13 neutrons in the 0j15/2 shell with a quadrupole force: bounds on the lowest I = 21/2 level

13 neutrons occupy one j = 15/2 orbit, a finite basis of 16 states. In MeV,
H = −n₀ − 0.86 n₂ − 0.56 n₄ − 0.17 n₆ + 0.22 n₈ + 0.48 n₁₀ + 0.43 n₁₂ − 0.14 n₁₄,
where n_J counts the pairs of angular momentum J = 0, 2, …, 14. The pair energies are those of a pure quadrupole–quadrupole attraction, rounded. Bound E, the lowest of the two levels with total spin I = 21/2.

Bounds are rounded outwards (lower ones down, upper ones up), and the certificate's collected terms down. Gaps and percentages come from the printed numbers.

⟨H⟩ depends only on the mean n_J ≥ 0, so minimizing it under any conditions that every state obeys bounds E from below. There are 13·12/2 = 78 pairs, so E ≥ 78·(−1) = −78. Written as a sum over pairs, I² fixes X = 6 n₂ + 20 n₄ + 42 n₆ + 72 n₈ + 110 n₁₀ + 156 n₁₂ + 210 n₁₄ at I(I + 1) + 13·11·j(j + 1) = 483/4 + 36465/4 = 9237. These sum rules give −40.18, at n₀ ≈ 34.01 and n₁₄ ≈ 43.99.

The square of the rank-k multipole operator (k = 2, …, 15) can't be negative. Recoupled into pairs, it is G_k = 13 + 2 Σ R_k(J) n_J ≥ 0, with R_k(J) = −16{15/2 15/2 J; 15/2 15/2 k} (a 6j symbol). The three holes form pairs too. In a channel of w = 2J + 1 states, reordering the operators counts h_J = n_J + w(1 − 2·13/16) ≥ 0 of them, so n₀ ≥ 5/8, n₂ ≥ 25/8, n₄ ≥ 45/8, n₆ ≥ 65/8, n₈ ≥ 85/8, n₁₀ ≥ 105/8, n₁₂ ≥ 125/8 and n₁₄ ≥ 145/8. With v particles unpaired (the seniority), the quasi-spin Casimir gives n₀ = (13 − v)(5 − v)/32. Only v = 3 occurs here, so n₀ = 5/8.

Of these 23 inequalities the minimum violates 14. Each step imposes the violated one that raises the bound most. Only the closest runners-up are named, and bounds come from the unrounded minima.
1. G₃ = 13 − (881790 n₀ + 642694 n₂ + 194470 n₄ − 236642 n₆ − 400722 n₈ − 164970 n₁₀ + 294294 n₁₂ + 248430 n₁₄)/440895 is −79.8 there. Imposing G₃ ≥ 0 gives E ≥ −17.65, at n₄ ≈ 14.11, n₆ ≈ 26.56 and n₁₄ ≈ 37.33. In its place, G₁₅ (which was −55) would give −19.04, n₁₀ ≥ 105/8 would give −26.66 and G₅ (which was −94) would give −27.30.
2. Imposing n₁₂ ≥ 125/8 gives E ≥ −6.13, at n₄ ≈ 7.73, n₆ ≈ 28.75, n₁₂ = 125/8 and n₁₄ ≈ 25.89. In its place, G₄ (which was −49) would give −8.37, n₁₀ ≥ 105/8 would give −10.55 and n₈ ≥ 85/8 would give −15.64.
3. Imposing n₁₀ ≥ 105/8 gives E ≥ 0.97, at n₄ ≈ 11.04, n₆ ≈ 17.20, n₁₀ = 105/8, n₁₂ = 125/8 and n₁₄ ≈ 21.01. In its place, G₄ (which was −33) would give −0.13.
4. Imposing n₈ ≥ 85/8 gives E ≥ 2.97, at n₄ ≈ 16.43, n₆ ≈ 2.38, n₈ = 85/8, n₁₀ = 105/8, n₁₂ = 125/8 and n₁₄ ≈ 19.82. In its place, G₄ (which was −10) would give 2.54.
5. Imposing n₆ ≥ 65/8 gives E ≥ 3.44, at n₂ ≈ 5.56, n₄ ≈ 5.38, n₆ = 65/8, n₈ = 85/8, n₁₀ = 105/8, n₁₂ = 125/8 and n₁₄ ≈ 19.56. In its place, G₆ (which was −10) would give 3.31.
6. Imposing n₀ ≥ 5/8 gives E ≥ 3.45, at n₀ = 5/8, n₂ ≈ 4.60, n₄ ≈ 5.71, n₆ = 65/8, n₈ = 85/8, n₁₀ = 105/8, n₁₂ = 125/8 and n₁₄ ≈ 19.56. In its place, n₄ ≥ 45/8 would give 3.45.
Now all 23 hold. For a certificate, subtract the conditions with rounded multipliers, collect terms, and give all 78 pairs the lowest coefficient:
H ≥ H − 0.2623 G₃ − 0.7258 h₁₂ − 0.612 h₁₀ − 0.3021 h₈ − 0.08115 h₆ − 0.01654 h₀ − 0.00238 (X − 9237)
≥ 41.8267 − 0.4920 n₀ − 0.4920 n₂ − 0.4920 n₄ − 0.4919 n₆ − 0.4919 n₈ − 0.4920 n₁₀ − 0.4920 n₁₂ − 0.4921 n₁₄
≥ 41.8267 − 78·0.4921 ≥ 3.44. The unrounded certificate, which isn't printed, proves the stronger 3.45.
Leaving out one group at a time, the linear program falls to 1.76 without the hole pairs and to 3.43 without the odd-rank G_k, and can spare seniority or the even-rank G_k.

Trial states in this sector bound E from above. The best I = 21/2 vector in 12 determinants (8 ms), with n_J ≈ 0.63, 3.13, 6.46, 8.29, 11.43, 13.32, 15.63, 19.12, gives E ≤ 4.61. (A state of greatest G₂ does as well, to two decimals.) The best vector's excess of 1.17 MeV over 3.44 comes from the certificate's terms (multiplier times value in the unrounded state), led by 0.2623·2.97 for G₃ (67%), 0.3021·0.807 for h₈ (21%) and 0.612·0.195 for h₁₀ (10%).

For O of the form a†a†a† (T1) or a†a†a (T2), the three-body terms of O†O + OO† ≥ 0 cancel, which leaves 40 matrix conditions on the n_J, of size ≤ 8. Step 6 violates eight, above all T2 at rank 9/2. That one implies −105 n₀ − 88 n₂ + 75 n₄ + 86 n₆ − 22 n₈ − 14 n₁₀ + 59 n₁₂ − 60 n₁₄ ≥ 0, where step 6 has −13, and this cut alone gives 3.47. With all 40, a minimum (uncertified) has n_J ≈ 0.63, 4.21, 6.14, 8.13, 10.63, 13.13, 15.63, 19.53.
conditions | E ≥ | gap | time
sum rules | −40.18 | 3026% | <1 ms
linear program | 3.45 | 78% | 3 ms
+ T1 | 3.45 | 78% | 20 ms
+ T2 | 3.56 | 71% | 40 ms
Gaps to the upper bound are shares of the 1.48 MeV spread of the pair energies. So 3.56 ≤ E ≤ 4.61 MeV, with the lower bound from the T2 row, whose own certificate isn't printed.

Adding ⟨H⟩ ≤ 4.61 and extremizing each n_J encloses its mean in the true lowest state.
J | linear program | + T1, T2
0 | 0.62 to 0.63 | 0.62 to 0.63
2 | 3.12 to 4.66 | 3.12 to 4.40
4 | 5.62 to 7.30 | 5.62 to 7.24
6 | 8.12 to 10.02 | 8.12 to 9.84
8 | 10.62 to 12.02 | 10.62 to 11.98
10 | 13.12 to 14.34 | 13.12 to 14.33
12 | 15.62 to 17.18 | 15.62 to 17.02
14 | 18.42 to 19.57 | 18.50 to 19.54